A strict-correlation bound on the ground state of two electrons hopping on 12 sites of a triangular lattice

A finite lattice model has two spin-polarized electrons, at most one per site. Along two unit vectors at 60°, the sites are A (0,0), B (1,0), C (0,1), D (1,1), E (2,1), F (3,1), G (4,1), H (0,2), J (1,2), K (2,2), L (4,2), M (2,3):

  A B
   C D E F G
    H J K   L
         M

The Coulomb pair energy 60/r is rounded to w = 60, 35, 30, 23, 20, 17, 17, 15, 14, 13, 11 at squared distances r² = 1, 3, 4, 7, 9, 12, 13, 16, 19, 21, 28. A uniform field, adding 18 per unit of the first coordinate, gives the rounded site energies v = A 0, B 18, C 0, D 18, E 36, F 54, G 72, H 0, J 18, K 36, L 72, M 36. With n_i counting the particles on site i, the Hamiltonian is Ĥ = T + Σ v_i n_i + W, where W is the total repulsion and T hops with amplitude −t = −15 along the bonds AB, AC, BC, BD, CD, CH, DE, DH, DJ, EF, EJ, EK, FG, FK, GL, HJ, JK, KM. E₀ is its lowest eigenvalue.

Bounds are rounded outwards (lower ones down, upper ones up). Gaps come from the printed numbers.

The pair energies are
   B  C  D  E  F  G  H  J  K  L  M
A 60 60 35 23 17 13 30 23 17 11 14
B    60 60 35 23 17 35 30 23 14 17
C       60 30 20 15 60 35 23 13 17
D          60 30 20 60 60 35 17 23
E             60 30 35 60 60 23 30
F                60 23 35 60 35 35
G                   17 23 35 60 30
H                      60 30 15 23
J                         60 20 35
K                            30 60
L                               35

Upper bounds. Without hopping, the best configuration (list of occupied sites) is AH, with repulsion 30 and site energy 0, so E₀ ≤ 30. A trial vector from diagonalizing 66 states gives E₀ ≤ −24.36, with ⟨n⟩ = A 0.45, B 0.17, C 0.32, D 0.15, E 0.16, F 0.05, G 0.002, H 0.19, J 0.31, K 0.18, L 0.0001, M 0.03 (rounding makes them total 2.01). Gaps are relative to the 54.36 that hopping gains.

Lower bounds. For any potential u, Ĥ = (T + Σ (v_i + u_i) n_i) + (W − Σ u_i n_i). The first part describes free fermions, and is at least the sum of its lowest filled levels, which are rounded down here. The second is classical, and is at least its minimum over the 66 configurations.
1. Take u = 0. The filled levels sum to −42.19 − 16.70 = −58.89. The classical minimum is 11, at AL. So E₀ ≥ −47.89 (gap 43%).
2. Take u = −v, which leaves bare hopping. The filled levels sum to −54.67 − 37.04 = −91.71. The classical minimum is 30 + 0 = 30, at AH. So E₀ ≥ −61.71 (gap 69%).
3. Take the mean field of the trial occupations, Σ_{j≠i} w_ij ⟨n_j⟩, rounded and shifted: u = (21, 48, 44, 58, 40, 24, 7, 44, 35, 28, 0, 16). The filled levels sum to −0.96 + 15.68 = 14.72. The classical minimum is 35 − 92 = −57, at BH. So E₀ ≥ −42.28 (gap 33%).
4. Maximize over u, which is Kohn–Sham theory with the strictly correlated functional, and round: u = (18, 23, 28, 36, 21, 11, 3, 31, 24, 14, 0, 6). The filled levels sum to −14.90 + 4.75 = −10.15. The classical minimum is 35 − 54 = −19, at AD (tied with 10 others). So E₀ ≥ −29.15 (gap 8.8%).

Before u is rounded, mixtures of the free ground states and of the classical minima share one density, A 0.44, B 0.18, C 0.33, D 0.17, E 0.15, F 0.04, G 0.002, H 0.21, J 0.29, K 0.16, L 0.0001, M 0.03 (uncertified). The determinant of the filled levels is itself a trial state, with energy at most −23.3. The gap of 4.79 has two sources: the trial vector lies 0.78 above step 4's sum of levels and 4.01 above its classical minimum. Eight of the vector's likeliest configurations are
configuration | repulsion W | Σu | W − Σu above its minimum | probability
AJ | 23 | 42 | 0 | 0.135
CJ | 35 | 52 | 2 | 0.099
AH | 30 | 49 | 0 | 0.090
AD | 35 | 54 | 0 | 0.070
CK | 23 | 42 | 0 | 0.066
AE | 23 | 39 | 3 | 0.062
AK | 17 | 32 | 4 | 0.058
CE | 30 | 49 | 0 | 0.057

Changing the hopping, with u optimized anew and each gap relative to that hopping's gain:
t | E₀ ≥, with u = 0 | E₀ ≥, best u | E₀ ≤ | gap
1 | 9.3 | 29.675 | 29.742 | 26%
3 | 4.5 | 26.76 | 27.45 | 27%
10 | −22.7 | −2.40 | 1.91 | 15%
15 | −47.9 | −29.15 | −24.36 | 8.8%
30 | −133.6 | −116.00 | −111.29 | 3.3%
100 | −557.1 | −540.46 | −535.29 | 0.91%